Temple's bound by hand for the lowest Pᵉ level of charges −2, −1, +4 with masses 5, 1, 20

Particles 1, 2 and 3 have charges −2, −1, +4 and masses 5, 1, 20, and move in continuous space. With ħ = 1,
H = p₁²/10 + p₂²/2 + p₃²/40 − 8/r₁ − 4/r₂ + 2/r₁₂,
where r₁ and r₂ are measured from particle 3 and p₃ = −p₁ − p₂.
The Pᵉ sector has L = 1 and even parity. It has no s orbitals, so its continuum starts at E∞ = −32, the 2p energy of the pair (1, 3), whose reduced mass is 4. Enclose its lowest level E₁ with a single exponential, relative to the binding energy B = E∞ − E₁.

Bounds are rounded outwards (lower ones down, upper ones up). Gaps and the final percentages come from the printed numbers.

Removing the recoil. Particle 3's kinetic energy and a share of particle 1's attraction form a hydrogenic problem, with no s wave in this sector, so p₃²/40 − 1.6/r₁ ≥ −20 × 1.6²/8. That leaves an atom with a fixed centre:
H ≥ H′ = p₁²/10 + p₂²/2 − 6.4/r₁ − 4/r₂ + 2/r₁₂ − 6.4

The next level. Removing the positive term 2/r₁₂ lowers the first levels to −34 (2p2p), −296/9 (2p3p), −32.5 (2p4p) and −32.32 (2p5p). On 2p2p, 2p3p and 2p4p, r₁₂ has the matrix D ≈ [1.2616, −0.43955, −0.18349; −0.43955, 3.1302, −0.93874; −0.18349, −0.93874, 5.7529], and by Cauchy–Schwarz 1/r₁₂ is at least the operator that is D⁻¹ on them and 0 elsewhere (Bazley's projection). Adding 2D⁻¹ to their energies gives [−32.30753, 0.26691, 0.09754; 0.26691, −32.17498, 0.12501; 0.09754, 0.12501, −32.12884], with eigenvalues −32.5163, −32.2257 and −31.8694. 2p5p and the higher states stay put, so, rounding down, E₂ ≥ −32.32. With no level in between, (H − E₁)(H + 32.32) ≥ 0, which is Temple's E₁ ≥ ⟨H⟩ − σ²/(−32.32 − ⟨H⟩) for a state with ⟨H⟩ < −32.32 and variance σ².

An uncorrelated function. Take φ = A exp(−16r₁ − 0.7r₂), with wⱼ = xⱼ + iyⱼ, A = w₁z₂ − z₁w₂ and θᵢ the angle at particle i:
Hφ/φ = −32.25725 − 2.53/r₂ + 2/r₁₂ − 0.56 cos θ₃.
Here ⟨1/r₂⟩ = 0.35, ⟨1/r₁₂⟩ ≈ 0.34934 and ⟨cos θ₃⟩ = 0, so ⟨H⟩ ≈ −32.25725 − 0.88550 + 0.69868 = −32.44407, which rounds up to −32.4440. Also ⟨1/r₁₂²⟩ ≈ 0.16243, ⟨1/r₂²⟩ = 49/300, ⟨1/(r₂r₁₂)⟩ ≈ 0.16251, ⟨cos² θ₃⟩ = 0.2 and ⟨cos θ₃/r₁₂⟩ ≈ 0.0050297. The covariances of 1/r₂, 1/r₁₂ and cos θ₃ are
[0.040833, 0.040241, 0; 0.040241, 0.040392, 0.0050297; 0, 0.0050297, 0.20000].
Weighted by the coefficients in Hφ/φ, the diagonal gives 0.2614 + 0.1616 + 0.0627 and the cross terms −0.4185, so σ² ≈ 0.0672. Subtracting 0.0672/0.124 gives −32.986 ≤ E₁ ≤ −32.4440.

A correlated function. Take φ = A exp(−16r₁ − 0.7r₂ − 0.15r₁₂):
Hφ/φ = −32.27075 − 2.53/r₂ + 2.36/r₁₂ − 0.48 cos θ₁ − 0.105 cos θ₂ − 0.56 cos θ₃.
Here ⟨1/r₂⟩ ≈ 0.42479, ⟨1/r₁₂⟩ ≈ 0.42403, ⟨cos θ₁⟩ ≈ 0.043628, ⟨cos θ₂⟩ ≈ 0.99722 and ⟨cos θ₃⟩ ≈ 0.0093489, so ⟨H⟩ ≈ −32.27075 − 1.07472 + 1.00071 − 0.02094 − 0.10471 − 0.00524 = −32.47565, which rounds up to −32.4756. The covariances of 1/r₂, 1/r₁₂, cos θ₁, cos θ₂ and cos θ₃ are
[0.06004, 0.05896, 0.007370, −0.001093, −1.024e-5; 0.05896, 0.05943, −4.736e-5, −0.001083, 0.007370; 0.007370, −4.736e-5, 0.1998, −1.353e-4, −0.1989; −0.001093, −0.001083, −1.353e-4, 5.702e-5, −1.366e-4; −1.024e-5, 0.007370, −0.1989, −1.366e-4, 0.2001].
Weighted by the coefficients in Hφ/φ, the diagonal gives 0.3843 + 0.3310 + 0.0460 + 0.0000006 + 0.0628 and the cross terms −0.8126, so σ² ≈ 0.0115. Subtracting 0.0115/0.1556 gives −32.5496 ≤ E₁ ≤ −32.4756.

For scale, a separate calculation with 111 Hylleraas terms gives −32.4831490 ≤ E₁ ≤ −32.4831466, whose upper end gives B ≈ 0.483. These are several choices of exp(−αr₁ − βr₂ + γr₁₂), some tuned on a coarse grid:
choice | α, β, γ | E₁ ≤ | σ² | E₁ ≥ | gap/B
hydrogenic | 16, 1.9047…, 0 | −32.0254 | 1.38 | none, as ⟨H⟩ > −32.32 | –
tuned for ⟨H⟩ at γ = 0 | 16, 1, 0 | −32.4788 | 0.107 | −33.153 | 1.4
tuned for Temple at γ = 0 | 16, 0.7, 0 | −32.4440 | 0.0672 | −32.986 | 1.1
tuned for ⟨H⟩ | 16, 0.8, −0.15 | −32.4826 | 0.01163 | −32.5542 | 0.15
tuned for Temple | 16, 0.7, −0.15 | −32.4756 | 0.0115 | −32.5496 | 0.15
exact cusps | 16, 1.9047…, 5/6 | −32.34605 | 3.455 | −165 | 270

One more term, ψ = (1 + t f) A exp(−16r₁ − 0.7r₂ − 0.15r₁₂), with t chosen for the lower bound:
f | t | E₁ ≤ | σ² | E₁ ≥ | gap/B
r₂ | −0.026 | −32.47865 | 0.01102 | −32.5482 | 0.14
The table leaves out f = r₁₂, r₁₂², r₁r₂ cos θ₃, (r₁ − r₂)², r₁r₂, r₁, r₂² and (r₁₂ − r₂), each of which removes under 3% of the lower bound's error. For f = r₂, in Lehmann's form, E₁ ≥ −32.32 + ‖(H + 32.32)ψ‖²/⟨ψ|H + 32.32|ψ⟩ ≈ −32.32 − (0.035727 + 0.19783t + 0.48502t²)/(0.15565 + 0.79443t + 0.73888t²), which at t = −0.026 is at least −32.5482.

Measured from −32.4831466, that function's upper bound is 0.93% of B higher and its lower bound 13% lower, against 310% without repulsion. Bazley's small matrix itself gives E₁ ≥ −32.517, which is 7.0% lower, and so beats every Temple bound from these one- and two-term functions.